Building the Kantorovich potential of four electrons on 11 sites of a triangular lattice

A finite lattice model has four electrons, at most one per site. Along two unit vectors at 60°, the sites are A (3,0), B (1,1), C (2,1), D (3,1), E (4,1), F (0,2), G (1,2), H (2,2), J (3,2), K (1,3), L (3,3):

      A
   B C D E
  F G H J
     K   L

The softened Coulomb pair energy 500/√(r² + 4) is rounded to w = 224, 189, 177, 151, 139, 125, 121 at squared distances r² = 1, 3, 4, 7, 9, 12, 13. The mean occupations are ρ = A 0.4, B 0.2, C 0.2, D 0.2, E 0.4, F 0.6, G 0.6, H 0.4, J 0.2, K 0.4, L 0.4. A plan is a mixture of configurations (lists of occupied sites) with these means, and V is the least mean repulsion of any plan. No quantum state with these occupations has less.

The pair energies are
    B   C   D   E   F   G   H   J   K   L
A 189 224 224 189 151 177 189 177 151 139
B     224 177 139 224 224 189 151 177 125
C         224 177 189 224 224 189 189 151
D             224 151 189 224 224 177 177
E                 121 151 189 224 151 189
F                     224 177 139 189 121
G                         224 177 224 151
H                             224 224 189
J                                 189 224
K                                     177

Given any potential u on the sites, call a configuration's repulsion minus its sum of u its net energy. If c is the lowest of the 330 net energies, averaging gives V ≥ c + Σ u_i ρ_i. Start from the Fermi–Amaldi potential, 3/4 of Σ_{j≠i} w_ij ρ_j, rounded: u = A 470, B 530, C 571, D 555, E 452, F 434, G 501, H 547, J 538, K 507, L 432. The lowest is BDJK, with c = 1095 − 530 − 555 − 538 − 507 = −1035, so V ≥ −1035 + 1963 = 928.

If every lowest configuration has at most k electrons in a set S, but ρ(S) > k, raising u on S by δ gains δ(ρ(S) − k), until a fuller configuration ties. Each step scans many sets for an S with a large gain. It lists the configurations that are lowest, then one that ties with them soonest and its present net energy.
1. S = EFGH has ρ = 2 but gets none from BDJK. BCEK has 1 there, at 1057 − 530 − 571 − 452 − 507 = −1003, so δ = 32. Now u = (470, 530, 571, 555, 484, 466, 533, 579, 538, 507, 432), c = −1035, V ≥ 992.
2. S = AFGKL has ρ = 2.4 but gets 1 from BCEK, BDJK. BDKL has 2 there, at 1010 − 530 − 555 − 507 − 432 = −1014, so δ = 21. Now u = (491, 530, 571, 555, 484, 487, 554, 579, 538, 528, 453), c = −1056, V ≥ 1021.4.
3. S = ACGH has ρ = 1.6 but gets at most 1 from BCEK, BDJK, BDKL. AFHL has 2 there, at 966 − 491 − 487 − 579 − 453 = −1044, so δ = 12. Now u = (503, 530, 583, 555, 484, 487, 566, 591, 538, 528, 453), c = −1068, V ≥ 1028.6.
4. S = AEG has ρ = 1.4 but gets 1 from AFHL, BCEK, CEFH. BEGH has 2 there, at 1116 − 530 − 484 − 566 − 591 = −1055, so δ = 13. Now u = (516, 530, 583, 555, 497, 487, 579, 591, 538, 528, 453), c = −1081, V ≥ 1033.8.
5. S = CDGHJKL has ρ = 2.4 but gets 2 from AFHL, BCEK, BEGH, CEFH. BDGL has 3 there, at 1043 − 530 − 555 − 579 − 453 = −1074, so δ = 7. Now u = (516, 530, 590, 562, 497, 487, 586, 598, 545, 535, 460), c = −1095, V ≥ 1036.6.
6. S = DFGHK has ρ = 2.2 but gets at most 2 from AFHL, BCEK, BDGL, BEGH, CEFH. DFGL has 3 there, at 1013 − 562 − 487 − 586 − 460 = −1082, so δ = 13. Now u = (516, 530, 590, 575, 497, 500, 599, 611, 545, 548, 460), c = −1121, V ≥ 1039.2.
7. S = J has ρ = 0.2 but gets none from AFHL, BDGL, BEGH, CEFH, DFGL, EFGH. AFGJ has 1 there, at 1045 − 516 − 500 − 599 − 545 = −1115, so δ = 6. Now u = (516, 530, 590, 575, 497, 500, 599, 611, 551, 548, 460), c = −1121, V ≥ 1040.4.
8. S = K has ρ = 0.4 but gets none from AFGJ, AFHJ, AFHL, BDGL, BEGH, CEFH, DFGJ, DFGL, EFGH. AFJK has 1 there, at 996 − 516 − 500 − 551 − 548 = −1119, so δ = 2. Now u = (516, 530, 590, 575, 497, 500, 599, 611, 551, 550, 460), c = −1121, V ≥ 1041.2.

The lowest configurations can now be mixed into ρ, and such a plan attains the bound:
probability | configuration | repulsion | sum of u
0.2 | AFHL | 151 + 189 + 139 + 177 + 121 + 189 = 966 | 2087
0.2 | AGJK | 177 + 177 + 151 + 177 + 224 + 189 = 1095 | 2216
0.2 | BEGH | 139 + 224 + 189 + 151 + 189 + 224 = 1116 | 2237
0.2 | CEFK | 177 + 189 + 189 + 121 + 151 + 189 = 1016 | 2137
0.2 | DFGL | 151 + 189 + 177 + 224 + 121 + 151 = 1013 | 2134
Hence V = 0.2·966 + 0.2·1095 + 0.2·1116 + 0.2·1016 + 0.2·1013 = 1041.2, which is 267.44 below the mean field, Σ_{i<j} w_ij ρ_i ρ_j = 1308.64. Relative to that 267.44, the gap was 42% initially, 7.4% after step 2, 2.8% after step 4, 0.75% after step 6 and 0.30% after step 7.